A Landau-level droplet of four spin-polarized fermions at L = 21 with Coulomb repulsion: bounds from smaller clusters

Four spin-polarized fermions in the plane are restricted to one Landau level, with orbitals of angular momentum 0, 1, 2, … and total angular momentum L = 21, which leaves 54 states. A pair of relative angular momentum m (odd) has the energy V_m = (2m − 1)!!/(2m)!!, which is 1/r in the lowest level, scaled. Bound the least interaction energy E.

Bounds are rounded outwards (lower ones down, upper ones up), the certificate's constant down, and the first term of each S(x) up. Gaps come from the printed numbers.

The energy is Σ V_m n_m, where n_m ≥ 0 is the mean number of pairs with that m, so conditions on the n_m bound it from below. The m of the 6 pairs sum to 4/2 times the part of L that isn't in the centre of mass, so Σ m n_m ≤ 4·21/2 = 42, a mean m ≤ 7. The optimum, on the convex hull of V_m, is n₇ = 6, with V₇ = 429/2048, so E ≥ 6·(429/2048) → 1.256.

The guiding-centre structure factor at wave number √x is a mean square. Averaged over directions, that says S(x) = 2 exp(x/2) + Σ n_m L_m(x) ≥ 0, with Laguerre's L_m. With the first term rounded up, that optimum has S(0.5) ≈ 2.57 + 6·(−0.518) ≈ −0.5. Imposing it at 19 points up to x = 5 gives 1.306, at n₅ ≈ 3.09, n₇ ≈ 1.37 and n₁₁ ≈ 1.54 (rounded afterwards). The rounded certificate is V_m ≥ 0.36164 − 0.015 m + 0.091 L_m(0.5) for m = 1, 3, …, 21, so E ≥ 6·0.36164 − 0.015·42 − 0.091·2.57 ≥ 1.305. The unrounded certificate, which isn't printed, proves the stronger 1.306.

Clusters give another bound. Let e_k(M) be the least energy of k particles with angular momentum M. Any k of the four have the same energy per pair as the whole, and a mean internal M ≤ 21(k − 1)/3, so the lower convex hull of e_k over all M ≤ 21 bounds that energy. Only M near the mean are listed, but the hull also takes in the others, bounded by diagonalization or by the hull for k − 1.
k = 3, mean M ≤ 14: for M = 9 to 19, e₃ ≥ 0.8085, 0.8085, 0.7785, 0.6986, 0.6986, 0.6823, 0.6234, 0.6234, 0.6117, 0.5682, 0.5682. The hull rests on M = 12 and 15, so E ≥ (6/3)·[(1/3)·0.6986 + (2/3)·0.6234] ≥ 1.296.

From above, the best single configuration, in the orbitals 0, 6, 7, 8, has n₁, n₃, …, n₁₅ ≈ 0.52, 1.85, 1.25, 0.42, 0.39, 0.47, 0.71, 0.39 and, from all its unrounded n_m, E ≤ 1.553. Diagonalization gives 0.02, 2.11, 0.54, 0.95, 0.93, 0.75, 0.50, 0.19 and E ≤ 1.404.
bound | largest matrix | E ≥ | gap/1.404 | time
pairs | 1 | 1.256 | 11% | –
pairs and S(x) | 1 | 1.306 | 7.0% | 3 ms
k = 3 | 30 | 1.296 | 7.7% | 20 ms

For L = 18 to 23, the best of these methods, rerun at each L, put E in [1.408, 1.474], [1.367, 1.474], [1.336, 1.443], [1.306, 1.404], [1.276, 1.329], [1.246, 1.329].